Contact wells on a line

(a) A particle on the line has H = −d²/dx² − Σgᵢδ(x − xᵢ) (ħ²/2m = 1), with g = (1, 1/2, 2, 1/2, −1/2) at the points 0, 1, 3, 5, 7. Enclose the lowest energy E₀.
(b) As in (a), with g = (2, 1/2, 2, 1/2, −1/2).
(c) As in (a), with g = (3, 1/2, 2, 1/2, −1/2).

Bounds are rounded outwards (lower ones down, upper ones up). Gaps and percentages come from the rounded numbers as printed.

(a) At fixed values v on the wells, the least ∫(ψ′² + κ²ψ²) is κv·Mv. A stretch of length L adds coth κL to M's diagonal at both ends and −1/sinh κL between them, and a half-line adds 1. So E₀ ≥ −κ² exactly when κM − diag g ≥ 0, and as no off-diagonal entry is positive it is enough that κ(Mv)ᵢ ≥ gᵢvᵢ for one positive v. Rational e^κ makes M rational.

κ = ln(7/2) gives (coth, 1/sinh) = (53/45, 28/45) for L = 1 and (2417/2385, 392/2385) for L = 2. With v = (1, 1, 1, 1, 1),
  (14/9) ln(7/2) ≥ 1, as (Mv)₁ = 98/45 − 28/45 = 14/9
  (670/477) ln(7/2) ≥ 1/2, as (Mv)₂ = −28/45 + 1742/795 − 392/2385 = 670/477
  (90/53) ln(7/2) ≥ 2, as (Mv)₃ = −392/2385 + 4834/2385 − 392/2385 = 90/53
  (90/53) ln(7/2) ≥ 1/2, as (Mv)₄ = −392/2385 + 4834/2385 − 392/2385 = 90/53
  (98/53) ln(7/2) ≥ −1/2, as (Mv)₅ = −392/2385 + 4802/2385 = 98/53
so E₀ ≥ −ln²(7/2) > −1.570.

κ = ln 3 gives (coth, 1/sinh) = (5/4, 3/4) for L = 1 and (41/40, 9/40) for L = 2. With v = (1, 1, 2, 1, 1),
  (3/2) ln 3 ≥ 1, as (Mv)₁ = 9/4 − 3/4 = 3/2
  (43/40) ln 3 ≥ 1/2, as (Mv)₂ = −3/4 + 91/40 − 9/20 = 43/40
  (73/20) ln 3 ≥ 4, as (Mv)₃ = −9/40 + 41/10 − 9/40 = 73/20
  (11/8) ln 3 ≥ 1/2, as (Mv)₄ = −9/20 + 41/20 − 9/40 = 11/8
  (9/5) ln 3 ≥ −1/2, as (Mv)₅ = −9/40 + 81/40 = 9/5
so E₀ ≥ −ln²3 > −1.207.

κ = ln(11/4) gives (coth, 1/sinh) = (137/105, 88/105) for L = 1 and (14897/14385, 3872/14385) for L = 2. Then v = (1, 1, 6, 1, 0) has Mv = (22/15, −1622/14385, 34204/2877, 6562/14385, −3872/14385), and κv·Mv = (22/15 − 1622/14385 + 68408/959 + 6562/14385) ln(11/4) < 1 + 1/2 + 72 + 1/2 = Σgv². So E₀ ≤ −ln²(11/4) < −1.023.

So −1.207 ≤ E₀ ≤ −1.023, a gap of 18% of |E₀|. Numerically (uncertified) E₀ ≈ −1.0308. On the same scale the lower bounds −1.570 and −1.207 miss it by 52% and 17%, and the upper by 0.76%.

(b) κ = ln 4 gives (coth, 1/sinh) = (17/15, 8/15) for L = 1 and (257/255, 32/255) for L = 2. With v = (1, 1, 1, 1, 1),
  (8/5) ln 4 ≥ 2, as (Mv)₁ = 32/15 − 8/15 = 8/5
  (126/85) ln 4 ≥ 1/2, as (Mv)₂ = −8/15 + 182/85 − 32/255 = 126/85
  (30/17) ln 4 ≥ 2, as (Mv)₃ = −32/255 + 514/255 − 32/255 = 30/17
  (30/17) ln 4 ≥ 1/2, as (Mv)₄ = −32/255 + 514/255 − 32/255 = 30/17
  (32/17) ln 4 ≥ −1/2, as (Mv)₅ = −32/255 + 512/255 = 32/17
so E₀ ≥ −ln²4 > −1.922.

κ = ln 3 gives (coth, 1/sinh) = (5/4, 3/4) for L = 1 and (41/40, 9/40) for L = 2. With v = (7, 4, 6, 1, 1),
  (51/4) ln 3 ≥ 14, as (Mv)₁ = 63/4 − 3 = 51/4
  (5/2) ln 3 ≥ 2, as (Mv)₂ = −21/4 + 91/10 − 27/20 = 5/2
  (447/40) ln 3 ≥ 12, as (Mv)₃ = −9/10 + 123/10 − 9/40 = 447/40
  (19/40) ln 3 ≥ 1/2, as (Mv)₄ = −27/20 + 41/20 − 9/40 = 19/40
  (9/5) ln 3 ≥ −1/2, as (Mv)₅ = −9/40 + 81/40 = 9/5
so E₀ ≥ −ln²3 > −1.207.

κ = ln(11/4) gives (coth, 1/sinh) = (137/105, 88/105) for L = 1 and (14897/14385, 3872/14385) for L = 2. Then v = (2, 1, 2, 0, 0) has Mv = (132/35, 362/2877, 18572/4795, −7744/14385, 0), and κv·Mv = (264/35 + 362/2877 + 37144/4795) ln(11/4) < 8 + 1/2 + 8 = Σgv². So E₀ ≤ −ln²(11/4) < −1.023.

So −1.207 ≤ E₀ ≤ −1.023, a gap of 16% of |E₀|. Numerically (uncertified) E₀ ≈ −1.1565. On the same scale the lower bounds −1.922 and −1.207 miss it by 66% and 4.4%, and the upper by 12%.

(c) κ = ln 6 gives (coth, 1/sinh) = (37/35, 12/35) for L = 1 and (1297/1295, 72/1295) for L = 2. With v = (1, 1, 1, 1, 1),
  (12/7) ln 6 ≥ 3, as (Mv)₁ = 72/35 − 12/35 = 12/7
  (430/259) ln 6 ≥ 1/2, as (Mv)₂ = −12/35 + 2666/1295 − 72/1295 = 430/259
  (70/37) ln 6 ≥ 2, as (Mv)₃ = −72/1295 + 2594/1295 − 72/1295 = 70/37
  (70/37) ln 6 ≥ 1/2, as (Mv)₄ = −72/1295 + 2594/1295 − 72/1295 = 70/37
  (72/37) ln 6 ≥ −1/2, as (Mv)₅ = −72/1295 + 2592/1295 = 72/37
so E₀ ≥ −ln²6 > −3.22.

κ = ln 5 gives (coth, 1/sinh) = (13/12, 5/12) for L = 1 and (313/312, 25/312) for L = 2. With v = (2, 1, 1, 1, 1),
  (15/4) ln 5 ≥ 6, as (Mv)₁ = 25/6 − 5/12 = 15/4
  (61/52) ln 5 ≥ 1/2, as (Mv)₂ = −5/6 + 217/104 − 25/312 = 61/52
  (24/13) ln 5 ≥ 2, as (Mv)₃ = −25/312 + 313/156 − 25/312 = 24/13
  (24/13) ln 5 ≥ 1/2, as (Mv)₄ = −25/312 + 313/156 − 25/312 = 24/13
  (25/13) ln 5 ≥ −1/2, as (Mv)₅ = −25/312 + 625/312 = 25/13
so E₀ ≥ −ln²5 > −2.60.

κ = ln(9/2) gives (coth, 1/sinh) = (85/77, 36/77) for L = 1 and (6577/6545, 648/6545) for L = 2. Then v = (3, 1, 0, 0, 0) has Mv = (450/77, 4622/6545, −648/6545, 0, 0), and κv·Mv = (1350/77 + 4622/6545) ln(9/2) < 27 + 1/2 = Σgv². So E₀ ≤ −ln²(9/2) < −2.26.

So −2.60 ≤ E₀ ≤ −2.26, a gap of 15% of |E₀|. Numerically (uncertified) E₀ ≈ −2.295. On the same scale the lower bounds −3.22 and −2.60 miss it by 40% and 13%, and the upper by 1.5%.